A correlation in the Ising model with couplings of both signs in a field on the bilayer Lieb lattice with two types of bond

The infinite bilayer Lieb lattice has sites A to F in each cell (x,y). With a bare letter meaning cell 0, the bonds of type 1 are the translates of A–C, A–C(−1,0), A–E, A–E(0,−1), B–D, B–D(−1,0), B–F, B–F(0,−1), C–D and E–F; those of type 2 are the translates of A–B. Each site has a spin + or −, and δᵢⱼ is 1 for equal spins and 0 otherwise, while uᵢ is 1 for + and 0 for −. The Boltzmann weight has a factor (3/2)^δᵢⱼ for each bond of type 1, (2/3)^δᵢⱼ for each bond of type 2 and (3/2)^uᵢ for each site. Up to a shift of the energy's zero, that is H = −ΣJσᵢσⱼ − hΣσᵢ with βJ₁ = 0.203, βJ₂ = −0.203 and βh = 0.203. Bound ⟨δᵢⱼ⟩ on sites B and F(0,−1), averaged over the lattice's symmetries, in any periodic Gibbs state.

Bounds are rounded outwards (lower ones down, upper ones up), and the gaps between them come from the printed numbers.

Averaging over lattice symmetries keeps a state Gibbs. In a Gibbs state any finite set of free sites has Boltzmann probabilities given its boundary (the Dobrushin–Lanford–Ruelle equations), but the boundary's distribution is unknown. So any quantity's average lies between its least and greatest conditional mean, and terms that average to zero by symmetry may be added to it first. The tables give these conditional means, with one boundary state for each distinct row of means, and in each ⟨X⟩ is the wanted average.

Let site 0 = C be free, with the boundary 1 = A, 2 = A(1,0), 3 = D. Take X = (δ₀₁ + δ₀₂)/2, Y = u₀ and V = u₃. By symmetry ⟨Y⟩ = ⟨V⟩.
boundary | odds +:− | X | Y | V | X + (1/6)(Y − V)
+++ | 81:16 | 81/97 | 81/97 | 1 | 0.8076
++− | 9:4 | 9/13 | 9/13 | 0 | 21/26
+−+ | 9:4 | 1/2 | 9/13 | 1 | 0.449
+−− | 1:1 | 1/2 | 1/2 | 0 | 0.583
−−+ | 1:1 | 1/2 | 1/2 | 1 | 0.417
−−− | 4:9 | 9/13 | 4/13 | 0 | 0.744
X is least at +−+, +−− and −−+, so ⟨X⟩ ≥ 1/2. X + (1/6)(Y − V) is greatest at ++−, so ⟨X⟩ ≤ 21/26.

Let sites 0 = C(−1,0) and 1 = A be free, with the boundary 2 = A(−1,0), 3 = D(−1,0), 4 = C, 5 = E, 6 = E(0,−1), 7 = B. Take X = δ₀₁, Y = δ₀₇, V = δ₁₃ and W = δ₀₂. By symmetry ⟨Y⟩ = ⟨V⟩ and ⟨X⟩ = ⟨W⟩.
boundary | odds ++:+−:−+:−− | X | Y | V | W | X + (1/21)(Y − V) − (5/21)(X − W) | X + (1/7)(Y − V) + (1/4)(X − W)
++++++ | 729:144:144:64 | 793/1081 | 873/1081 | 873/1081 | 873/1081 | 0.751 | 773/1081
+++++− | 6561:576:1296:256 | 0.785 | 0.179 | 0.904 | 0.821 | 0.759 | 0.672
++++−+ | 81:36:16:16 | 97/149 | 117/149 | 97/149 | 117/149 | 0.689 | 0.637
++++−− | 729:144:144:64 | 0.7336 | 0.1924 | 0.8076 | 0.8076 | 0.722 | 0.627
+++−−+ | 81:81:16:36 | 117/214 | 81/107 | 97/214 | 81/107 | 0.611 | 0.538
+++−−− | 81:36:16:16 | 97/149 | 32/149 | 97/149 | 117/149 | 0.662 | 0.555
++−−−+ | 324:729:64:324 | 0.4497 | 0.7307 | 0.2693 | 0.7307 | 0.539 | 0.445
++−−−− | 81:81:16:36 | 117/214 | 26/107 | 97/214 | 81/107 | 0.587 | 0.464
+−++++ | 81:16:36:16 | 97/149 | 97/149 | 32/149 | 97/149 | 0.672 | 0.713
+−+++− | 729:64:324:64 | 0.671 | 0.329 | 0.108 | 0.671 | 0.682 | 0.703
+−++−+ | 9:4:4:4 | 13/21 | 13/21 | 8/21 | 13/21 | 0.630 | 0.653
+−++−− | 81:16:36:16 | 97/149 | 52/149 | 32/149 | 97/149 | 0.657 | 0.670
+−+−−+ | 9:9:4:9 | 18/31 | 18/31 | 18/31 | 18/31 | 0.581 | 0.581
+−+−−− | 9:4:4:4 | 13/21 | 8/21 | 8/21 | 13/21 | 0.619 | 0.619
+−−−−+ | 36:81:16:81 | 117/214 | 117/214 | 81/107 | 117/214 | 402/749 | 0.517
+−−−−− | 9:9:4:9 | 18/31 | 13/31 | 18/31 | 18/31 | 0.573 | 0.558
−+++++ | 81:16:36:16 | 97/149 | 97/149 | 117/149 | 52/149 | 0.573 | 0.707
−++++− | 729:64:324:64 | 0.6715 | 0.3285 | 0.8916 | 0.3285 | 0.563 | 0.677
−+++−+ | 9:4:4:4 | 13/21 | 13/21 | 13/21 | 8/21 | 0.562 | 0.679
−+++−− | 81:16:36:16 | 97/149 | 52/149 | 117/149 | 52/149 | 0.558 | 0.664
−++−−+ | 9:9:4:9 | 18/31 | 18/31 | 13/31 | 13/31 | 0.550 | 0.644
−++−−− | 9:4:4:4 | 13/21 | 8/21 | 13/21 | 8/21 | 0.551 | 0.645
−+−−−+ | 36:81:16:81 | 117/214 | 117/214 | 26/107 | 97/214 | 0.539 | 0.613
−+−−−− | 9:9:4:9 | 18/31 | 13/31 | 13/31 | 13/31 | 0.542 | 0.621
−−++++ | 81:16:81:36 | 117/214 | 97/214 | 26/107 | 117/214 | 0.557 | 0.577
−−+++− | 729:64:729:144 | 0.524 | 0.524 | 104/833 | 0.524 | 0.543 | 0.581
−−++−+ | 9:4:9:9 | 18/31 | 13/31 | 13/31 | 18/31 | 0.581 | 0.581
−−++−− | 81:16:81:36 | 117/214 | 117/214 | 26/107 | 117/214 | 0.561 | 0.590
−−+−−+ | 4:4:4:9 | 13/21 | 8/21 | 13/21 | 13/21 | 0.608 | 0.585
−−+−−− | 9:4:9:9 | 18/31 | 18/31 | 13/31 | 18/31 | 0.588 | 0.604
−−−−−+ | 16:36:16:81 | 97/149 | 52/149 | 117/149 | 97/149 | 0.630 | 0.589
−−−−−− | 4:4:4:9 | 13/21 | 13/21 | 13/21 | 13/21 | 0.619 | 0.619
X + (1/21)(Y − V) − (5/21)(X − W) is least at +−−−−+, so ⟨X⟩ ≥ 402/749. X + (1/7)(Y − V) + (1/4)(X − W) is greatest at ++++++, so ⟨X⟩ ≤ 773/1081.

Using every such identity gives a linear program for the boundary states' probabilities. Each row below adds one set of free sites, which replaces any that it contains. Gaps are relative to |⟨δᵢⱼ⟩ − 1/2|, the distance from random states, which is 0.144 at the last row's midpoint.
region added | unknowns | ⟨δᵢⱼ⟩ ≥ | ⟨δᵢⱼ⟩ ≤ | gap | time
each single site | 18 | 0.604 | 0.786 | 126% | 0.01 s
C, D | 19 | 0.607 | 0.716 | 76% | <0.01 s
C(−1,0), A | 55 | 0.628 | 0.663 | 24% | 0.02 s
A, B | 89 | 0.628 | 0.662 | 24% | 0.03 s
C(−1,0), D(−1,0), A | 82 | 0.628 | 0.662 | 24% | 0.03 s
C(−1,0), A, C | 142 | 0.634 | 0.658 | 17% | 0.06 s
C(−1,0), D(−1,0), A, C | 130 | 0.634 | 0.657 | 16% | 0.05 s
C(−1,0), D(−1,0), A, C, D | 94 | 0.634 | 0.657 | 16% | 0.03 s
C(−1,0), D(−1,0), A, B, C, D | 58 | 0.635 | 0.656 | 15% | 0.04 s
E(0,−1), C(−1,0), D(−1,0), A, B, C, D | 160 | 0.6396 | 0.6493 | 6.7% | 0.3 s

In row 9, the range is [0.573, 0.708] from one region and its own symmetries alone, [0.623, 0.672] with identities between single sites and [0.632, 0.659] with those between pairs. With the weight (3/2)^(δᵢⱼ) changed to w^(δᵢⱼ), row 9 gives [0.553, 0.557] at w = 8/7, [0.578, 0.587] at w = 5/4, [0.769, 0.787] at w = 2 and [0.933, 0.942] at w = 3.